Bosons at fillings 1/2, 2 and 30 of the lowest Landau level, with V₀ = 1, V₂ = 1 and V₆ = 0.2

Spinless bosons on the infinite plane are confined to the lowest Landau level, with ν particles per flux quantum. A pair with relative angular momentum m costs Vₘ, with V₀ = 1, V₂ = 1 and V₆ = 0.2, and all others zero. We bound e, the least energy per particle, in this projected model.

Bounds are rounded outwards: lower ones down, and upper ones (the trial states' energies) up. Gaps and percentages come from the printed numbers.

The guiding centres Rⱼ have a structure factor s = ⟨|Σⱼ exp(ik·Rⱼ)|²⟩/N ≥ 0, averaged over angles and without the mean density's peak. Write x = k² and [f] = ∫s f exp(−x/2) dx. A particle has on average aₘ = 2ν − 2(−1)ᵐ + [Lₘ] ≥ 0 partners of relative angular momentum m, with Laguerre's Lₘ(x). The statistics make aₘ = 0 for odd m. With U = L₀ + L₂ + 0.2L₆ = 11/5 − (16/5)x + 2x² − (2/3)x³ + (1/8)x⁴ − (1/100)x⁵ + (1/3600)x⁶, e = ½ΣVₘaₘ = 2.2ν − 2.2 + [U]/2. Since s ≥ 0, any W ≤ U has [W] ≤ [U]. A certificate is a W whose moment the constraints bound from below. Interval arithmetic proves each inequality for all x > 0.

ν = 1/2.
W = −0.462L₁ + 0.706L₂ − 0.084L₃ + 0.011L₅ + 0.199L₆ = 0.37 − 1.947x + 3.549x²/2 − 4.006x³/6 + 3.04x⁴/24 − 1.205x⁵/120 + 0.199x⁶/720 ≤ U

x | 0.5 | 1 | 2 | 3.1 | 4 | 7 | 10 | 14.3
U | 1.024 | 0.449 | 0.164 | 0.567 | 1.631 | 13.87 | 31.31 | 38.53
W | −0.236 | −0.353 | −0.044 | 0.565 | 1.519 | 12.56 | 29.57 | 38.48

So [W] = 2.88 − 0.74ν + 0.706a₂ + 0.199a₆, and e ≥ −1.1 + 1.255 = 0.155.

ν = 2.
W = −0.28L₁ + 0.05L₂ − 0.12L₅ = −0.35 + 0.78x − 1.15x²/2 + 1.2x³/6 − 0.6x⁴/24 + 0.12x⁵/120 ≤ U

x | 0.5 | 1 | 2.4 | 4 | 7 | 10 | 15.4
U | 1.024 | 0.449 | 0.228 | 1.631 | 13.87 | 31.31 | 66.58
W | −0.080 | 0.031 | 0.225 | 0.994 | 2.317 | −0.050 | 65.80

So [W] = 0.9 + 0.7ν + 0.05a₂, and e ≥ 2.2 + 1.15 = 3.35.

ν = 30.
W = −0.2L₁ − 0.1L₅ = −0.3 + 0.7x − x²/2 + x³/6 − 0.5x⁴/24 + 0.1x⁵/120 ≤ U

x | 0.5 | 1 | 2.3 | 4 | 7 | 10 | 15.6
U | 1.024 | 0.449 | 0.204 | 1.631 | 13.87 | 31.31 | 75.66
W | −0.055 | 0.047 | 0.163 | 0.687 | 1.252 | −1.633 | 57.75

So [W] = 0.6 + 0.6ν, and e ≥ 63.8 + 9.3 = 73.1.

From above, a condensate with one vortex in each cell of area 2π has e = νΣU(G²) exp(−G²/2), over all reciprocal vectors. The triangular lattice's first shells, of six each, have G² = 4π/√3 times 1, 3 and 4, where U = 15.49, 2745 and 34060. The table sums all shells, unrounded, and its rectangular lattice is the best of 93 shapes tried. Laughlin's 1/p state has aₘ = 0 for m < p, so its energy is at most the largest that the constraints then allow.

State | ν = 1/2 | ν = 2 | ν = 30
triangular vortex lattice | 2.55 | 10.17 | 152.5
square vortex lattice | 2.17 | 8.67 | 130.0
rectangular vortex lattice, sides 1 : √4 | 1.51 | 6.01 | 90.1
Laughlin fluid | 3.05 (1/2) | – | –
domains of Laughlin's 1/2 and a vortex lattice | – | 6.62 (lattice at ν = 9/4) | –

Optimized lower bounds follow, first from the pair constraints up to a given m, and last with one group of them left out.

Constraints | ν = 1/2 | ν = 2 | ν = 30 | Time
m ≤ 6 | 0.15 | 3.36 | 75.7 | 0.04 s
m ≤ 7 | 0.17 | 3.36 | 75.7 | 0.04 s
m ≤ 11 | 0.17 | 4.30 | 84.0 | 0.06 s
m ≤ 15 | 0.17 | 4.31 | 84.1 | 0.07 s
m ≤ 19 | 0.17 | 4.33 | 84.1 | 0.1 s
m ≤ 19 without the statistics' zeros | 0 | 2.19 | 63.7 | –
m ≤ 19 without aₘ ≥ 0 | −0.15 | 4.11 | 83.6 | –

With gaps relative to the best trial energy:
At ν = 1/2, 0.17 ≤ e ≤ 1.51 (89%).
At ν = 2, 4.33 ≤ e ≤ 6.01 (28%).
At ν = 30, 84.1 ≤ e ≤ 90.1 (6.7%).

The first amplitudes at the relaxations' optima are uncertified, and 0 means under 0.0005.

m | 0 | 2 | 4 | 6
ν = 1/2: aₘ with pair constraints | 0.36 | 0 | 6.99 | 0
in the best trial state | 1.42 | 1.41 | 3.75 | 0.81
ν = 2: aₘ with pair constraints | 6.83 | 0 | 14.05 | 9.18
in the best trial state | 5.70 | 5.65 | 15.02 | 3.24
ν = 30: aₘ with pair constraints | 119.04 | 9.02 | 161.22 | 201.05
in the best trial state | 85.49 | 84.79 | 225.28 | 48.62